Is there a gap in a chain of 4 species with biased exchange?

Each site of an infinite chain has the states |0⟩, |1⟩, |2⟩, |3⟩, and H = Σhᵢ, where hᵢ acts on 2 consecutive sites as P₁ + P₂ + P₃ + P₄ + P₅ + P₆, with orthogonal projectors on
P₁: |01⟩ − 2|10⟩
P₂: 2|02⟩ − |20⟩
P₃: |03⟩ − 2|30⟩
P₄: 2|12⟩ − |21⟩
P₅: 3|13⟩ − |31⟩
P₆: 2|23⟩ − 3|32⟩
Bound Δ, the infimum of the positive spectrum over all finite defects and domain walls between zero-energy states.

All bounds are rounded outwards (lower ones down, upper ones up). The factor after “at least” comes from the printed bounds, and is rounded down.

The moves conserve the counts N(1), N(2) and N(3). Up to period 3, the repeating patterns on which no term acts are 0, 1, 2 and 3.

Upper bounds. H maps a finite defect in such patterns only to other shapes and positions of it, and any positive level among these is at least Δ (z is the Bloch phase per step, tried at ±1). A search of hundreds of defects for low levels gave these examples:
- …111 3 111… only hops, in steps of 1. On it 10H = 10 − 3z − 3z⁻¹. At z = 1 this is 2/5.
- …000 1 000… only hops, in steps of 1. On it 5H = 5 − 2z − 2z⁻¹. At z = 1 this is 1/5.
- …222 3 222… only hops, in steps of 1. On it 13H = 13 − 6z − 6z⁻¹. At z = 1 this is 1/13.

On 3 sites, h₁+h₂ splits the strings on which it acts into connected classes:
001 010 100 (and 7 more with this spectrum): [[1,−2,0], [−2,5,−2], [0,−2,4]]/5, eigenvalues 0, 3/5, 7/5
012 021 102 120 201 210 (and 1 more with this spectrum): [[5,−2,−2,0,0,0], [−2,5,0,0,−2,0], [−2,0,8,−2,0,0], [0,0,−2,5,0,−2], [0,−2,0,0,2,−2], [0,0,0,−2,−2,5]]/5, eigenvalues 0, 3/5 (×2), 7/5 (×2), 2
023 032 203 230 302 320: [[72,−30,−26,0,0,0], [−30,58,0,0,−26,0], [−26,0,26,−26,0,0], [0,0,−26,72,0,−30], [0,−26,0,0,104,−26], [0,0,0,−30,−26,58]]/65, characteristic polynomial x(x − 2)(325x² − 650x + 252)², eigenvalues 0, (65 − √949)/65 (×2), (65 + √949)/65 (×2), 2
113 131 311 (and 1 more with this spectrum): [[9,−3,0], [−3,10,−3], [0,−3,1]]/10, eigenvalues 0, 7/10, 13/10
123 132 213 231 312 321: [[144,−60,−52,0,0,0], [−60,207,0,0,−39,0], [−52,0,143,−39,0,0], [0,0,−39,53,0,−60], [0,−39,0,0,117,−52], [0,0,0,−60,−52,116]]/130, characteristic polynomial x(x − 2)(650x² − 1300x + 553)², eigenvalues 0, 0.614 (×2), 1.39 (×2), 2
223 232 322 (and 1 more with this spectrum): [[4,−6,0], [−6,13,−6], [0,−6,9]]/13, eigenvalues 0, 7/13, 19/13

Lower bounds. Let εₘ be the least nonzero level of m consecutive terms with open ends. Terms more than 1 apart commute, so their products are ≥ 0, and ‖h‖ ≤ 1. Squaring the block and adding its translates, as Knabe did, then gives Δ ≥ (mεₘ − 1)/(m − 1). Gosset and Mozgunov's weights j(m + 1 − j) on the terms give (35/32)(ε₅ − 1/7) at m = 5. A semidefinite program also finds a γ for which H² − γH splits into positive m-term pieces and positive distant products, so Δ ≥ γ.
m | largest matrix | εₘ ≥ | in the class of | Knabe | Gosset–Mozgunov | unknowns in the program | γ | seconds
2 | 6 | 0.5260 | 023 | 0.052 | 0.052 | 6 | 0.0769230 | 0.04
3 | 24 | 0.3367 | 0223 | 0.00505 | 0.0509 | – | not run | 0.02
4 | 60 | 0.2454 | 02223 | none | 0.0540 | – | not run | 0.05
5 | 180 | 0.1949 | 022223 | none | 0.0569 | – | not run | 0.2

A short certificate, checked exactly, is M = {h₁,h₂} + ΣᵢΣ_P aᵢ(P) Pᵢ ≥ 0, where h = ΣP:
projector | a₁, a₂ | 1 − Σa
P₁, P₃ | 1/3, 23/39 | 1/13
P₂ | 2/3, 10/39 | 1/13
P₄, P₅ | 1/2, 11/26 | 1/13
P₆ | 6/13, 6/13 | 1/13
The anticommutators have total weight 1 at distance 1, as in H², and farther terms commute and have products ≥ 0. So the translates of M add up to at most H² − (1/13)H, and Δ ≥ 1/13. On the tightest classes of connected states on which a term acts, M is
001 010 100 (and 3 more with this spectrum): [[115,−308,156], [−308,837,−442], [156,−442,260]]/975, characteristic polynomial x(24375x² − 30300x + 749), eigenvalues 0, 0.0252, 1.22
002 020 200 (and 1 more with this spectrum): [[200,−412,156], [−412,882,−338], [156,−338,130]]/975, characteristic polynomial x(24375x² − 30300x + 224), eigenvalues 0, 0.00744, 1.24
013 031 103 130 301 310: [[3149,−963,−2236,624,468,0], [−963,581,468,0,−988,624], [−2236,468,2748,−3572,0,468], [624,0,−3572,9211,468,−2457], [468,−988,0,468,2748,−2324], [0,624,468,−2457,−2324,2659]]/3900, eigenvalues 0, 0.000426, 0.0252, 1.12, 1.22, …
023 032 203 230 302 320: eigenvalues 0, 0.0110, 0.0217, 1.43, 1.47, …
112 121 211 (and 1 more with this spectrum): [[220,−318,104], [−318,523,−182], [104,−182,65]]/650, characteristic polynomial x(32500x² − 40400x + 1407), eigenvalues 0, 0.0359, 1.21
123 132 213 231 312 321: eigenvalues 0, 0.0360, 0.0453, 1.15, 1.18, …
223 232 322 (and 1 more with this spectrum): [[24,−60,36], [−60,150,−90], [36,−90,54]]/169, eigenvalues 0 (×2), 228/169

The certificate meets the last defect's level, so Δ = 1/13 exactly. The level ε₅ exceeds Δ by a factor of at least 2.5.